Error bounds on the C5–N1 π bond order in 1H-1,2,4-triazole

1H-1,2,4-Triazole, C₂H₃N₃, is the planar ring NH–N–CH–N–CH, numbered 1 to 5 in that order. The ring atoms lie on a circle in the yz plane, with z pointing from its centre to N1 and numbers increasing from +z towards +y, and outside bonds are radial. It has N1–N2 = 1.33, N2–C3 = 1.32, C3–N4 = 1.36, N4–C5 = 1.31, C5–N1 = 1.37, N–H = 1.01 and C–H = 1.09 Å. Ĥ is the Coulomb Hamiltonian of 6 π electrons (30 more are frozen) in 5 orbitals: π₁² π₂² π₃² of Hartree–Fock (RHF) in cc-pVDZ, and the 2 virtual π combinations closest to the STO-3G space. Its rounded integrals define a finite-basis problem, not the continuum one. Energies are in mEh, with totals counted from E(RHF) = −240.814 Eh. The Fock levels are π₁ −632 (39% on N1), π₂ −413 (46% on N4), π₃ −366 (37% on N2), π₄ 245 (34% on C5) and π₅ 326 (37% on C3). Percentages are uncertified weights of orbitals on atoms and, below, of vectors in excitations i → a of the RHF determinant (only the largest are listed).

ψ is the lowest of 50 ¹A′ states (in Cs), and A is the C5–N1 π bond order, ½(u†v + v†u) summed over spin, for their atomic p_x orbitals u and v. Operators are projected on these states. Atomic orbitals are the valence STO-3G functions, projected on the active orbitals and Löwdin-orthogonalized. Enclose ⟨A⟩ in ψ from the means E, a and standard deviations σ, Δ of Ĥ, A in trial states φ: Ritz vectors in the Hartree–Fock determinant's Krylov spaces. A sharp floor under the second level may be used. Bounds are rounded outwards. Widths are taken from the printed bounds; other table entries, intermediate steps and diagnostics use unrounded values.

As an exception, ratios quoted in the text come from the printed numbers. Bounds on sin θ and the margin after ± are rounded up, and the worst-case cos θ down.

The one-electron matrix of A has the rounded eigenvalues −0.5, 0 (×3), 0.5. Filling the unrounded ones from either end with 3 pairs gives A₋ = −1 ≤ A ≤ A₊ = 1. Shell by shell, RHF gives 2×0.2547 (π₁) − 2×0.1182 (π₂) + 2×0.1461 (π₃) ≈ 0.565. The determinant's Δ² = 2×0.214² (π₂ → π₄) + 2×0.122² (π₂ → π₅) + 2×0.121² (π₁ → π₅) + 2×0.0912² (π₁ → π₄) + 2×0.0467² (π₃ → π₅) + 2×0.0372² (π₃ → π₄) ≈ 0.418², and its σ² = 218² is 18% π₃² → π₄², 14% π₁ π₃ → π₄ π₅ and 14% π₂ π₃ → π₄ π₅. The second ¹A′ level (42% π₂ → π₄), rounded down, is β = 270. A verified Cholesky factorization of Ĥ − β plus a rank-one term proves that only ψ lies below it (this step needs the whole matrix, and is not timed below).

Write ψ = φ cos θ + χ sin θ, with χ ⊥ φ. Any admixture of levels above β adds to the spread of φ's energy, so (Temple, Eckart) tan θ ≤ σ/(β − E), which for Krylov 2 is 74.02/(270 + 49.5): at worst, sin θ = 0.226 and cos θ = 0.9741. If B ⪰ 0 has mean b in φ, Cauchy–Schwarz gives ⟨B⟩ ≥ ⟨ψ|B|φ⟩²/b ≥ (b cos θ − Δ sin θ)²/b for a positive bracket (Weinhold). Here a = 0.546 and Δ = 0.4264. For B = A + 1 the bracket is 1.546×0.9741 − 0.4264×0.226 = 1.410, so ⟨A⟩ ≥ −1 + 1.410²/1.546 ≈ 0.28. For B = 1 − A the bracket is 0.454×0.9741 − 0.4264×0.226 = 0.346, so ⟨A⟩ ≤ 1 − 0.346²/0.454 ≈ 0.74. Without Δ, the bound a ± (A₊ − A₋) sin θ = 0.546 ± 0.452 is 2.0 times as wide.

The same steps for each trial state, with the milliseconds taken to find it, give:
φ | dimension | ms | E | σ | a | Δ | sin θ ≤ | lower | upper
RHF | 1 | <0.1 | 0.0 | 218 | 0.565 | 0.418 | 0.629 | −0.42 | 0.99
Krylov 2 | 2 | 0.2 | −49.5 | 74.0 | 0.546 | 0.426 | 0.226 | 0.28 | 0.74
Krylov 4 | 4 | 0.4 | −53.9 | 13.3 | 0.541 | 0.430 | 0.0411 | 0.503 | 0.577
Krylov 6 | 6 | 0.5 | −54.0 | 2.70 | 0.536 | 0.430 | 0.00833 | 0.528 | 0.544
Krylov 8 | 8 | 0.6 | −54.0 | 0.466 | 0.5340 | 0.430 | 0.00144 | 0.5327 | 0.5352
Krylov 12 | 12 | 0.8 | −54.0 | 0.0191 | 0.53385 | 0.430 | 5.90×10⁻⁵ | 0.53379 | 0.53390

The RHF value, 0.565055, is first excluded by Krylov 6, and Krylov 12 proves that correlation in this space lowers ⟨A⟩ by 0.03115 to 0.03127. The width at Krylov 12 is 0.35% of 0.0313, the distance from RHF's 0.5651 to the uncertified true 0.5338.

Diagonalization (uncertified) gives E₀ = −54.04 and ⟨A⟩ = 0.533844, and locates the slack. For some of the trial states, the table compares the bound on sin θ that an exact E₀ would allow with the true value, and then shows what the error χ is made of and how much it changes ⟨A⟩:
φ | E − E₀ | Eckart's √((E − E₀)/(β − E₀)) | true sin θ | χ | unsigned cosine of χ and (A − a)φ | linear term, sin 2θ ⟨χ, Aφ⟩ | ⟨A⟩ − a
Krylov 2 | 4.6 | 0.12 | 0.072 | 70% doubles | 0.16 | −0.010 | −0.012
Krylov 4 | 0.17 | 0.023 | 0.016 | 52% singles | 0.54 | −0.0072 | −0.0073
Krylov 6 | 0.0079 | 0.0050 | 0.0037 | 73% singles | 0.66 | −0.0021 | −0.0021
Krylov 8 | 0.00024 | 0.00086 | 0.00061 | 57% doubles | 0.21 | −0.00011 | −0.00011

At Krylov 4, the bound on sin θ is 2.6 times the truth: it allows for an error only 324 above E₀, while the root-mean-square excitation is 854.

With Krylov 12's sin θ ≤ 5.90×10⁻⁵, the same quantity at some other places is bounded too:
place | range | RHF | a | Δ | lower | upper
N1–N2 | [−1, 1] | 0.4444 | 0.436986 | 0.408 | 0.436938 | 0.437035
N2–C3 | [−1, 1] | 0.7858 | 0.738236 | 0.420 | 0.738186 | 0.738286
C3–N4 | [−1, 1] | 0.5488 | 0.51999 | 0.471 | 0.51993 | 0.52005
N4–C5 | [−1, 1] | 0.7497 | 0.717344 | 0.417 | 0.717294 | 0.717393

This proves the order N1–N2 < C3–N4 < C5–N1 < N4–C5 < N2–C3.